Size consistency of a 2-RDM bound: the out-of-plane π electrons of hydrazoic acid with its N1–H bond stretched to 1.60 Å, far from one C–Cl σ bond and one lone pair of [Cl···CH₃···SH]⁻ with C 1.88 Å from Cl and 3.01 Å from S

A. Hydrazoic acid (HN₃, SMILES N=[N+]=[N-], with its heavy atoms numbered from the left), with its N1–H bond stretched from 1.00 to 1.60 Å. Bond lengths in Å: N1–N2 1.19; N2–N3 1.12. We keep 4 electrons in 3 delocalized RHF/cc-pVDZ orbitals, named by their main parts, and freeze the other 18. Filled in the mean field: 1 = p(N1) + p(N2) + p(N3), 2 = p(N1) − p(N3). Empty: 3 = p(N1) − p(N2) + p(N3).

B. The reacting complex [Cl···CH₃···SH]⁻, with C 1.88 Å from Cl and 3.01 Å from S, in a straight line. We keep 4 electrons in 3 localized RHF/def2-SVP orbitals, and freeze the other 40. Filled in the mean field: 4 = σ(C–Cl), 5 = p(Cl). Empty: 6 = σ*(C–Cl).

H = Σ h_pq E_pq + ½ Σ (pq|rs)(E_pq E_rs − δ_qr E_ps), where E_pq = a_p†a_q + b_p†b_q, and a and b annihilate up and down electrons. Our bounds are for this finite model, defined by these rounded integrals, with h_pq = h_qp, (pq|rs) = (qp|rs) = (rs|pq) and all others zero. All energies are in millihartree.
h11 = −1958, h22 = −1576, h33 = −1405, h44 = −1959, h55 = −1668, h66 = −1123, h12 = −3, h13 = 135, h23 = −2, h46 = 191
(11|11) = 519, (11|22) = 422, (11|33) = 514, (22|22) = 456, (22|33) = 444, (33|33) = 534, (44|44) = 589, (44|55) = 437, (44|66) = 493, (55|55) = 529, (55|66) = 353, (66|66) = 527
(12|12) = 119, (13|13) = 122, (23|23) = 131, (45|45) = 32, (46|46) = 121, (56|56) = 14
(11|12) = −18, (11|13) = −82, (11|23) = −16, (22|12) = 21, (22|13) = 32, (22|23) = 24, (33|12) = −17, (33|13) = −59, (33|23) = −17, (44|46) = −23, (55|46) = −93, (66|46) = 66
(12|13) = −11, (12|23) = 116, (13|23) = −11, (45|56) = −19

A and B are so far apart that they don't interact, but we treat them as one system, with one electron removed, so N = 7. Does the error of a lower bound add over the two, and how cheaply can we bound the energy E of the lowest doublet to within 0.4, using no density matrix that covers a whole molecule? The variational 2-RDM (two-electron reduced density matrix) lower bound, or bootstrap, is a semidefinite program. Its unknowns are the one- and two-body moments (expectation values), and it minimizes ⟨H⟩ under conditions that the true state meets. The moments that it finds, the minimizer, need not be those of any state. They can be taken real, and averaged over spin rotations, the changes of orbitals' signs that leave H unchanged and a common phase of A's orbitals. For an open shell, averaging over rotations makes the program smaller but the bound weaker. We start with the sum rules ⟨N⟩ = 7, ⟨E_pq N⟩ = 7⟨E_pq⟩ and ⟨S²⟩ = ¾, and with ⟨O†O⟩ ≥ 0 for every O that removes two electrons (the P condition), adds two (Q) or moves one (G). At each step we try further conditions, going on to larger ones, up to a limit, if none gains much. We shortlist them by their results, and from that list keep the cheapest that meets the target, or else the cheapest that gains at least half as much as the best.

For orbital 1, say, n1 = E11, m1 = 2 − n1, q1 = n1 − 1, S1 is its spin, and z1, s1 and d1 project on zero, single and double occupation. A configuration lists the number of electrons in each orbital. The upper bound comes from a trial state, here the lowest doublet eigenvector, at −8852.928. Its main configurations, with their weights rounded down, are 220210 94.6%, 202210 2.3%, 220111 1.6%, 022210 0.66%, 220012 0.35%, 121210 0.10%. Numbers are computed in floating point unless they are called proved. Proved bounds are rounded outwards. Unproved energies and gains can be off by 1 in their last digit, as we round them so that they add up. Working uses the printed numbers, an expectation value given without working uses the unrounded moments, and a 0 may be a small number rounded.

The best way to share the electrons is A with 4 electrons and spin 0, at −4674.350, and B with 3 electrons and spin ½, at −4178.578. On each alone, P, Q and G leave gaps of 0.000 and 0.249, which add up to 0.249. H has no terms that link A and B, so equally good minimizers can differ in the moments that do, and a difference or violation there may cost no energy.

Step 1. P, Q and G give −8872.379, which leaves a gap of 19.451. We show a few of the moments, rounded, in units of 10⁻⁴. We mostly pick ones that differ a lot from the trial state's, or that a test below depends on.
moment | meaning | trial state | minimizer
d3 | orbital 3 doubly occupied | 315 | 511
q5 | excess electrons in p(Cl) of B | 0 | 2073
s5 | p(Cl) of B singly occupied | 10000 | 7919
m1n3 | holes in orbital 1 times electrons in orbital 3 | 294 | 917
m2n3 | holes in orbital 2 times electrons in orbital 3 | 977 | 2021
S2·S3 | spin correlation of orbital 2 and orbital 3 | −1 | −43
E31 | an electron from orbital 1 to orbital 3 | −425 | −557
Against the trial state, the minimizer changes the terms of H that move no electrons by +16.33. Among the others, it saves most on moving an electron from orbital 1 to orbital 3 (−23.36), then a pair from orbital 1 to orbital 3 (−9.09), then a pair from σ(C–Cl) of B to σ*(C–Cl) of B (−8.37).

From the trial state to the minimizer, A's mean number of electrons goes 4.0000 → 3.7744, its variance 0.0000 → 0.0567 and its squared spin 0.0000 → 0.1531. A's energy changes by +55.702, and B's by −75.153.

At each step we separately build a bound on each molecule's own energy, and may reserve a numbered test for one of them, even if other kinds of test promise more. To find the other numbered tests, we scan thousands of simple inequalities at the minimizer, and pick a few that it breaks, favouring short ones with a large estimated gain. For contrast, we sometimes add one that it meets.

(1) W = 2 S2·S3 + S1·S3 vanishes unless orbital 3 has an unpaired electron. If only orbital 2 has one too, W ≥ −3/2, and if only 1 has, W ≥ −¾. If both have, W is ¾ in the quartet and −¾ ± ½√3 in the doublets. So, rounding down, W ≥ −(13/8) s3.
⟨(13/8) s3 + 2 S2·S3 + S1·S3⟩ = (13/8)(25) + 2(−43) + (−17) ≈ −62, which is impossible. The trial state gives 9.8.

(2) Let T = S3 + S4 + S5, the spin of orbital 3, σ(C–Cl) of B and p(Cl) of B, and X = s5 − s3 − s4. If just 5 is singly occupied, X = 1 and a spin is left over, so T² ≥ ¾. Otherwise X ≤ 0. So T² ≥ ¾X.
⟨T² − ¾X⟩ = ⟨(3/2) s3 + (3/2) s4 + 2 S3·S4 + 2 S3·S5 + 2 S4·S5⟩ = (3/2)(25) + (3/2)(86) + 2(0) + 2(0) + 2(−66) = 34.5, so it holds. The trial state gives 186.

(3) Let F be the part of H on molecule A.
Diagonalizing it for each number of electrons and spin that can occur there, and rounding down to eighths, shows that F is at least: (0, 0) 0, (1, ½) −1989.25, (2, 0) −3430, (2, 1) −3235.875, (3, ½) −4296.125, (3, 3/2) −3931, (4, 0) −4674.375, (4, 1) −4436.25, (5, ½) −4391, (6, 0) −3593.
With X = n1 + n2 + n3 − 4, it follows that F ≥ L = −4674.375 − 378 X. This is a subsystem constraint.
As plain numbers, the minimizer has ⟨F⟩ = −4618.65 and ⟨X⟩ = −0.2256, so ⟨F − L⟩ = −4618.65 + 4674.375 + 378(−0.2256) ≈ −29.55, which is impossible. The trial state gives 0.02.

Erdahl's T1 condition is ⟨O†O + OO†⟩ ≥ 0 for any sum O of products of three annihilators. The three-body terms cancel. T2 is like T1, but for products of a creator followed by two annihilators. Braces limit O to some orbitals. Three sets in braces give the orbitals for each of O's three factors. Doublet or quartet limits O to that spin. We can ask that a few orbitals have a positive reduced density matrix, with only the electron numbers and spins that the other orbitals can complete. Its higher moments are new unknowns, shared with any other condition on those orbitals.
A condition's cost is its number of Lagrange multipliers: one for an equation or inequality, and r(r + 1)/2 for each spin block with r rows, which makes 2034 for P, Q and G. Its least eigenvalue is that of its matrix at the current minimizer, in the moments' units, with a row for each distinct product of operators. Its gain is the rise in the bound when we add it and solve again. A density matrix has a row for each allowed state. Higher moments are chosen to make the least eigenvalue as large as possible, even where kept conditions share them.
We usually include T1 or T2 on one whole molecule, drawn at random. To search for good orbitals for another condition, we estimate the gains of many choices, solve with up to three of the most promising, and list the best. Other candidates may just take the orbitals of a numbered test. In all we solve with 17 conditions, and list 10.
condition | cost | least eigenvalue | gain
(3) alone | 1 | – | 18.681
(1) alone | 1 | – | 0.427
quartet T2 on {2,3}†{1,3}{2,3} | 21 | −88 | 2.691
T2 on {1,3}†{2}{2,3} | 24 | −145 | 3.887
T1 on {1,2,3} | 37 | −287 | 18.673
T1 on {4,5,6} | 37 | −218 | 12.960
density matrix of {3,4,5} | 104 | −0.04 | 0.000
density matrix of {2,3,5} | 104 | −13 | 6.434
(1) for every choice of orbitals | 120 | – | 0.482
quartet T2 on {1,2,3,6} | 300 | −89 | 3.788
We keep (3) alone, and the gap falls to 0.770.

Step 2.
moment | meaning | trial state | minimizer
q5 | excess electrons in p(Cl) of B | 0 | 75
s5 | p(Cl) of B singly occupied | 10000 | 9925
z4 | σ(C–Cl) of B empty | 36 | 51
m4q5 | holes in σ(C–Cl) of B times excess electrons in p(Cl) of B | 0 | 98
E32² | a pair from orbital 2 to orbital 3 | −3056 | −3307

A's mean number of electrons goes 4.0000 → 3.9924, its variance 0.0000 → 0.0043 and its squared spin 0.0000 → 0.0052. A's energy changes by +2.845, and B's by −3.615.

(4) An odd number of electrons in molecule B leaves a net spin. With Y = m4 − q5 − n6 and T = S4 + S5 + S6, Y + 2Tz is odd, so its square is at least 1, and averaging over rotations gives 3Y² + 4T² ≥ 3.
⟨Y²⟩ = ⟨1 + m4 + n6 + 2 z4 − s5 + 2 d6 − 2 m4q5 − 2 m4n6 + 2 q5n6⟩ = 10000 + 263 + 264 + 2(51) − 9925 + 2(48) − 2(98) − 2(358) + 2(77) = 42
⟨T²⟩ = ⟨¾ s4 + ¾ s5 + ¾ s6 + 2 S4·S5 + 2 S4·S6 + 2 S5·S6⟩ = ¾(161) + ¾(9925) + ¾(168) + 2(−64) + 2(−117) + 2(44) = 7416.5
⟨3Y² + 4T² − 3⟩ = 3(42) + 4(7416.5) − 30000 = −208, which is impossible. The trial state gives 0.

(5) W = 2 S4·S6 + S4·S5 vanishes unless σ(C–Cl) of B has an unpaired electron. If only orbital 6 has one too, W ≥ −3/2, and if only 5 has, W ≥ −¾. If both have, W is ¾ in the quartet and −¾ ± ½√3 in the doublets. So, rounding down, W ≥ −(13/8) s4.
⟨(13/8) s4 + 2 S4·S6 + S4·S5⟩ = (13/8)(161) + 2(−117) + (−64) ≈ −36, which is impossible. The trial state gives 1.7.

We solve with 18 conditions, and list 10.
condition | cost | least eigenvalue | gain
(5) alone | 1 | – | 0.126
(4) alone | 1 | – | 0.064
(4) for every choice of orbitals | 20 | – | 0.064
T1 on {1,2,3} | 37 | −16 | 0.002
T1 on {4,5,6} | 37 | −12 | 0.294
quartet T2 on {4,6}†{2,5,6}{4,5,6} | 78 | −12 | 0.109
density matrix of {3,4,6} | 104 | −1.0 | 0.044
T1 on {3,4,5,6} | 220 | −12 | 0.294
doublet T2 on {4,5,6}†{4,6}{4,5,6} | 300 | −13 | 0.307
quartet T2 on {3,4,5,6} | 300 | −12 | 0.117
The last addition has cut the gain of T1 on {1,2,3} from 18.673 to 0.002. We keep T1 on {4,5,6}, and the gap falls to 0.476.

Step 3.
moment | meaning | trial state | minimizer
q5 | excess electrons in p(Cl) of B | 0 | 49
s5 | p(Cl) of B singly occupied | 10000 | 9951
m4q5 | holes in σ(C–Cl) of B times excess electrons in p(Cl) of B | 0 | 98
q5n6 | excess electrons in p(Cl) of B times electrons in σ*(C–Cl) of B | 0 | 98
E31² | a pair from orbital 1 to orbital 3 | −1624 | −1783

A's mean number of electrons goes 4.0000 → 3.9951, its variance 0.0000 → 0.0050 and its squared spin 0.0000 → 0.0034. A's energy changes by +1.842, and B's by −2.318.

(6) X = m4 − q5, or 3 less the electrons in σ(C–Cl) of B and p(Cl) of B, takes integer values, so X² ≥ X.
⟨X⟩ = ⟨m4 − q5⟩ = 258 − 49 = 209
⟨X²⟩ = ⟨1 + m4 + 2 z4 − s5 − 2 m4q5⟩ = 10000 + 258 + 2(42) − 9951 − 2(98) = 195
⟨½X(X − 1)⟩ = ½(195) − ½(209) = −7, which is impossible. The trial state gives 36. Mixing in 7/43 ≈ 16% of the trial state would repair it, so alone it can close at most that much of the gap.

(7) Let F be the part of H on molecule B.
Diagonalizing it for each number of electrons and spin that can occur there shows that F is at least: (0, 0) 0, (1, ½) −2000.625, (2, 0) −3393.125, (2, 1) −3239.5, (3, ½) −4178.625, (3, 3/2) −3634, (4, 0) −4463.375, (4, 1) −4101.75, (5, ½) −4025.125, (6, 0) −3057.
With X = n4 + n5 + n6 − 3 and T = S4 + S5 + S6, it follows that F ≥ L = −4205.375 − 535 X + 277 X² + 35 T².
As plain numbers, the minimizer has ⟨F⟩ = −4180.9, ⟨X⟩ = 0.0049, ⟨X²⟩ = 0.005 and ⟨T²⟩ = 0.7463, so ⟨F − L⟩ = −4180.9 + 4205.375 + 535(0.0049) − 277(0.005) − 35(0.7463) ≈ −0.41, which is impossible. The trial state gives 0.55. So alone it can close at most 0.41/0.96 ≈ 43% of the gap.

We solve with 16 conditions, and list 8.
condition | cost | least eigenvalue | gain
(6) alone | 1 | – | 0.055
(7) alone | 1 | – | 0.084
density matrix of {4,5} | 15 | −0.83 | 0.055
T1 on {1,2,3} | 37 | −12 | 0.000
density matrix of {1,4,6} | 104 | −0.93 | 0.000
quartet T2 on {1,2,3,5} | 300 | −10 | 0.000
doublet T2 on {4,5,6}†{4,6}{4,5,6} | 300 | −22 | 0.406
T2 on {4,6}†{4,6}{1,5,6} | 308 | −0.11 | 0.000
The last addition has raised the gain of doublet T2 on {4,5,6}†{4,6}{4,5,6} from 0.307 to 0.406. We keep (7) alone, and the gap falls to 0.392.

In place of our additions, the density matrices of {1,2,3} and {4,5,6} would treat each molecule exactly, cost 208 and leave 0.000. Since H conserves A's number of electrons, we could also fix it with further sum rules, and take the least of the bounds for all possible numbers. For those nearest the trial state's, P, Q and G alone then give −8762.035 for 3, −8853.217 for 4 and −7784.039 for 5.

T2′ extends T2 by letting each of its two squares add its own single annihilators, on any of the same orbitals, to O.
Our three additions cost 39, and meet the target. Leaving out each addition in turn would lose 6.099, 0.378 and 0.084. For comparison, P, Q and G would leave 0.489 with all of T1 at a cost of 2695, or 3.846 with all of T2′ at a cost of 30201.

For the member of the multiplet with Sz = S, which S₊ annihilates, instead of the average over rotations, P, Q and G alone would cost 5772 and leave an energy gap of 7.365.

For the conditions that we kept, the Lagrange multipliers write H as a constant plus terms with nonnegative expectation values (a sum-of-squares certificate, too long to print). Rounding them and the trial state, checking in exact arithmetic and rounding the result outwards proves −8853.321 ≤ E ≤ −8852.928.
Evaluating the certificate in the trial state shows where the remaining gap is, rounded so as to add up: 0.001 in P, 0.003 in Q, 0.196 in G, 0.025 in (3) and 0.167 in (7). The other condition has under 0.001.